Contact forces on a line: energy bounds for AABBC with masses 1 : 6 : 6

Particles on a continuous line, at zero total momentum, have H = Σpᵢ²/2mᵢ − Σgᵢⱼ δ(xᵢ − xⱼ), with ħ = 1, masses m_A = 1, m_B = 6 and m_C = 6, and couplings g_AA = 3, g_AB = 1, g_AC = 0, g_BB = 0 and g_BC = 2. Like particles are bosons. Bound the bottom E of the spectrum of AABBC, and test its stability.

Bounds given as decimals are rounded outwards (lower ones down, upper ones up), and decimal values of ε down. Percentages come from the printed numbers.

Pairs. If the kinetic energy is shared out as Σaᵢⱼpᵢⱼ², with pᵢⱼ conjugate to xᵢ − xⱼ, each attractive pair contributes at least −g²/4a. With μ the reduced mass, the naive a = 1/(8μ) drops the pairs' overall motion, and Hall and Post's a = (mᵢ + mⱼ)/(2μΣm) does not. Their optimized version also mixes spectators' momenta into each pᵢⱼ (particles are numbered alphabetically). Percentages are gaps to the best upper bound, relative to its size.
The attractive pairs AA, AB and BC get a = (1/4, 7/48, 1/24) and E ≥ −9 + 4 × (−12/7) + 2 × (−24) = −447/7 (222%), or a = (1/10, 49/240, 1/10) and E ≥ −45/2 + 4 × (−60/49) + 2 × (−10) = −4645/98 (139%). With p₁₂ = (p₁ − p₂)/2, p₁₃ = (p₁ − p₃)/2 − (67/406)p₂ − (157/406)p₄ − (85/203)p₅ and p₃₅ = (p₃ − p₅)/2 − (1/64)(p₁ + p₂) − (7/32)p₄, the shares can be a = (0.6629, 0.1898, 0.1517), rounded down, and E ≥ −21.85 (10%).

Orderings. Cut space into the orderings of the particles, and split each contact's g into shares y and y′ for the two orderings that meet there. In one ordering, give the particles numbers u that step up by y from left to right. Completing the squares |∂ᵢΨ + 2mᵢuᵢΨ|², with Σmu shifted to 0, absorbs those shares and leaves the energy ε = −2[Σmu² − (Σmu)²/Σm], so E ≥ min ε. One choice is y = g/2. Another is Barta's, 2mᵢuᵢ = −∂ᵢ ln ψ for ψ = exp(−Σκᵢⱼ|xᵢ − xⱼ|) with κ = μg, and then ε is ψ's local energy. Mirror images are counted together.
Here κ = 3/2 (AA), 6/7 (AB), 0 (AC), 0 (BB) and 6 (BC).
ordering | ε for y = g/2 | 2mu from ψ | its ε
AABBC | −771/40 | −45/14, −3/14, −30/7, −30/7, 12 | −81/4
AABCB | −1779/40 | −45/14, −3/14, −30/7, 0, 54/7 | −327/28
AACBB | −699/40 | −45/14, −3/14, −12, 54/7, 54/7 | −759/28
ABABC | −143/5 | −45/14, −6, 3/2, −30/7, 12 | −639/28
ABACB | −83/5 | −45/14, −6, 3/2, 0, 54/7 | −57/4
ABBAC | −31/10 | −45/14, −6, −6, 45/14, 12 | −28.34
ABBCA | −411/40 | −45/14, −6, −6, 12, 45/14 | −28.34
ABCAB | −699/40 | −45/14, −6, 0, 3/2, 54/7 | −57/4
ABCBA | −33 | −45/14, −6, 0, 6, 45/14 | −16.34
ACABB | −12/5 | −45/14, −12, −3/14, 54/7, 54/7 | −759/28
ACBAB | −1059/40 | −45/14, −12, 6, 3/2, 54/7 | −105/4
BAABC | −3291/40 | −54/7, −3/2, 3/2, −30/7, 12 | −20.74
BAACB | −471/8 | −54/7, −3/2, 3/2, 0, 54/7 | −12.17
BABAC | −151/10 | −54/7, −3/2, −6, 45/14, 12 | −105/4
BACAB | −6 | −54/7, −3/2, 0, 3/2, 54/7 | −12.17
BBAAC | −1419/40 | −54/7, −54/7, 3/14, 45/14, 12 | −759/28
Halving is limited by BAABC, where u = (0, 1/2, 2, 5/2, 7/2) and E ≥ −2[461/4 − (77/2)²/20] = −3291/40 (315%). Barta's choice is limited by ABBAC, and gives E ≥ −28.34 (43%).

Best shares. Maximizing min ε, with y + y′ ≥ g at each contact, is a convex problem, whose solution is rounded here. The last column compares its multipliers with the orderings' probabilities in the best one-term trial state, each rounded so that they add up to 1.
ordering | y | ε | probability
AABBC | 1.5, 0.023, 0, 1.264 | −20.17 | 0.124 / 0.130
AABCB | 1.5, −0.144, 0.67, 0.736 | −20.19 | 0.141 / 0.180
AACBB | 1.5, −0.613, 1.33, 0 | −20.18 | 0.123 / 0.109
ABABC | 1.097, 0.977, −0.625, 1.125 | −20.21 | 0.054 / 0.051
ABACB | 1.003, 1.144, −0.496, 0.875 | −20.17 | 0.059 / 0.070
ABBAC | 1.091, 0, 1.625, −0.365 | −20.17 | 0.038 / 0.033
ABBCA | 0.874, 0, 1.308, 0.365 | −20.18 | 0.158 / 0.124
ABCAB | 0.859, 0.828, 0.496, 0.219 | −20.20 | 0.055 / 0.064
ABCBA | 0.781, 0.692, 0.692, 0.781 | −20.18 | 0.091 / 0.087
ACABB | 0.662, 0.613, 0.771, 0 | −20.18 | 0.035 / 0.030
ACBAB | 0.591, 1.172, 0.229, 0.126 | −20.18 | 0.051 / 0.045
BAABC | −0.097, 1.5, −0.738, 1.046 | −20.18 | 0.019 / 0.019
BAACB | −0.003, 1.5, −0.727, 0.954 | −20.18 | 0.020 / 0.026
BABAC | −0.091, 0.451, 1.738, −0.591 | −20.18 | 0.014 / 0.012
BACAB | 0.141, 0.727, 0.727, 0.141 | −20.20 | 0.008 / 0.012
BBAAC | 0, 0.549, 1.5, −0.662 | −20.17 | 0.010 / 0.008
So E ≥ −20.21, and with six decimals in y, E ≥ −20.18 (1.8%, 0.1 s).

Upper bounds. The state exp(−Σ c × gap between neighbours) is continuous if each rate c depends only on the two groups that the gap separates, and an ordering then has weight Π1/c, as does its mirror image.
Barta's ψ has c = 45/14 (A|ABBC), 54/7 (B|AABC), 12 (C|AABB), 24/7 (AA|BBC), 129/14 (AB|ABC), 213/14 (AC|ABB), 108/7 (BB|AAC) and 54/7 (BC|AAB), and the weighted mean of its unrounded ε gives E ≤ −19.23. Rates (3.2, 8.7, 12, 3.9, 10, 14, 15, 9.1) give −19.63, and a sum of six such terms gives −19.82 (5.1 s).

Result. The same method bounds the fragments, whose energies are the break-up thresholds. For the whole cluster, −20.18 ≤ E ≤ −19.82. The thresholds obey E(BBC) + E(AA) ≥ −15.12, E(ABBC) ≥ −14.43, E(AABC) ≥ −10.07 and E(AAB) + E(BC) ≥ −9.97, and the rest are no lower than the last, so AABBC is stable by at least 4.7.